Nine quantum particles joined as a 4-clique with a tail of five: bounds from springs

Nine distinguishable particles of mass 1 move in the one-dimensional continuum at zero total momentum. They are bonded along 12, 13, 14, 23, 24, 34, 45, 56, 67, 78, 89, and H = Σpᵢ²/2mᵢ + Σ_bonds v(r), with ħ = 1. Bound the ground-state energy E for v = ln r and v = r⁴.

Bounds are rounded outwards (lower ones down, upper ones up), and the constants in their formulas in the safe direction; error margins can move even an exact value by one in its last digit. Percentages come from the printed numbers.

If the kinetic energy is at least Σap², with each p conjugate to its bond, then E is at least the sum of the lowest levels e(a) of ap² + v. The naive split divides each particle's 1/2m equally among its bonds. Any springs kr²/2 on the bonds give a split that wastes nothing: if their ground state has ⟨r²⟩ = (1/2)D on a bond, then a = kD²/2 and p = Σₗ⟨rₗ·r⟩pₗ/⟨r²⟩ (optimized Hall–Post). In the tables D, a and e are rounded down in turn, and sums count each bond of a row. For k = 1 the normal modes' z = ω² solve (z − 4)²(z⁶ − 14z⁵ + 73z⁴ − 176z³ + 196z² − 86z + 9) = 0, and are 0.149, 0.717, 1.66, 2.74, 3.63, 4, 4, 5.10, so Σω = ΣD ≈ 12.34.
bonds | naive a | D | a
12, 13, 23 | 1/6 + 1/6 = 1/3 | 0.99999 | 0.49999
14, 24, 34 | 1/6 + 1/8 = 7/24 | 0.97223 | 0.47261
45 | 1/8 + 1/4 = 3/8 | 1.21804 | 0.74181
56 | 1/4 + 1/4 = 1/2 | 1.27345 | 0.81083
67 | 1/4 + 1/4 = 1/2 | 1.28151 | 0.82113
78 | 1/4 + 1/4 = 1/2 | 1.29339 | 0.83642
89 | 1/4 + 1/2 = 3/4 | 1.35812 | 0.92224

For v = ln r, scaling gives e(a) ≥ −0.529838 + (ln a)/2. The best springs obey k ∝ 1/D, solved by iteration (0.08 s) and rounded.
bond | naive e | e at k = 1 | tuned k | D | a | e
12 (×3) | −1.0792 | −0.8765 | 0.97 | 1.01144 | 0.49616 | −0.8803
14 (×3) | −1.1460 | −0.9046 | 1 | 0.98287 | 0.48301 | −0.8937
45 | −1.0203 | −0.6792 | 0.67 | 1.46962 | 0.72352 | −0.6917
56 | −0.8765 | −0.6347 | 0.6 | 1.63678 | 0.80371 | −0.6391
67 | −0.8765 | −0.6284 | 0.59 | 1.66745 | 0.82021 | −0.6290
78 | −0.8765 | −0.6192 | 0.58 | 1.70045 | 0.83854 | −0.6179
89 | −0.6737 | −0.5704 | 0.53 | 1.86130 | 0.91807 | −0.5726
Summing over bonds gives E ≥ −10.9991 (naive), −8.4752 (k = 1) and −8.4723 (tuned k). Parabolas α + 4.14 kr²/2 that touch v lie above it, so envelope theory gives Σα + (1/2)Σω ≤ −11.9588 + 5.4077 × √4.14, and E ≤ −0.9557. A Gaussian with variances sD has ⟨H⟩ ≤ 1.3520/s + 5.5 ln s − 5.7252, so E ≤ −7.9425 at s = 0.246. Write it as exp(−ρ²/4s). Any function of this hyperradius ρ sees at most −0.67600∇² + 11 ln ρ − 16.446 in 8 dimensions, the operator that reproduces those terms, so E ≤ −8.0517.
Thus −8.4723 ≤ E ≤ −8.0517. Relative to ⟨T⟩ = 5.5, the three splits fall short by 54%, 7.7% and 7.6%, and the envelope misses by 129%. Tuning the springs closes under 1% of the gap left at k = 1.

For v = r⁴, scaling gives e(a) ≥ 1.06036 a^(2/3). The best springs obey k ∝ D, solved by iteration (0.09 s) and rounded.
bond | naive e | e at k = 1 | tuned k | D | a | e
12 (×3) | 0.5097 | 0.66797 | 0.82 | 1.10769 | 0.50306 | 0.67070
14 (×3) | 0.4663 | 0.64336 | 0.8 | 1.08023 | 0.46675 | 0.63803
45 | 0.5514 | 0.86892 | 0.93 | 1.26945 | 0.74934 | 0.87479
56 | 0.6679 | 0.92201 | 0.96 | 1.30167 | 0.81328 | 0.92387
67 | 0.6679 | 0.92981 | 0.96 | 1.30775 | 0.82090 | 0.92963
78 | 0.6679 | 0.94131 | 0.97 | 1.31283 | 0.83590 | 0.94092
89 | 0.8753 | 1.00465 | 1 | 1.35915 | 0.92364 | 1.00566
Summing over bonds gives E ≥ 6.3584 (naive), 8.60069 (k = 1) and 8.60106 (tuned k). Parabolas α + 1.94 kr²/2 that touch v lie below it, so envelope theory gives Σα + (1/2)Σω ≥ −2.0197 + 5.8178 × √1.94, and E ≥ 6.0835. A Gaussian with variances sD has ⟨H⟩ ≤ 1.4545/s + 47.306 s², so E ≤ 8.7744 at s = 0.249. Functions of its hyperradius see at most −0.72725∇² + 0.59133 ρ⁴ in 8 dimensions, so E ≤ 8.7178.
Thus 8.60106 ≤ E ≤ 8.7178. Relative to the best upper bound, the three splits fall short by 27%, 1.3% and 1.3%, and the envelope misses by 30%. Tuning the springs closes under 1% of the gap left at k = 1.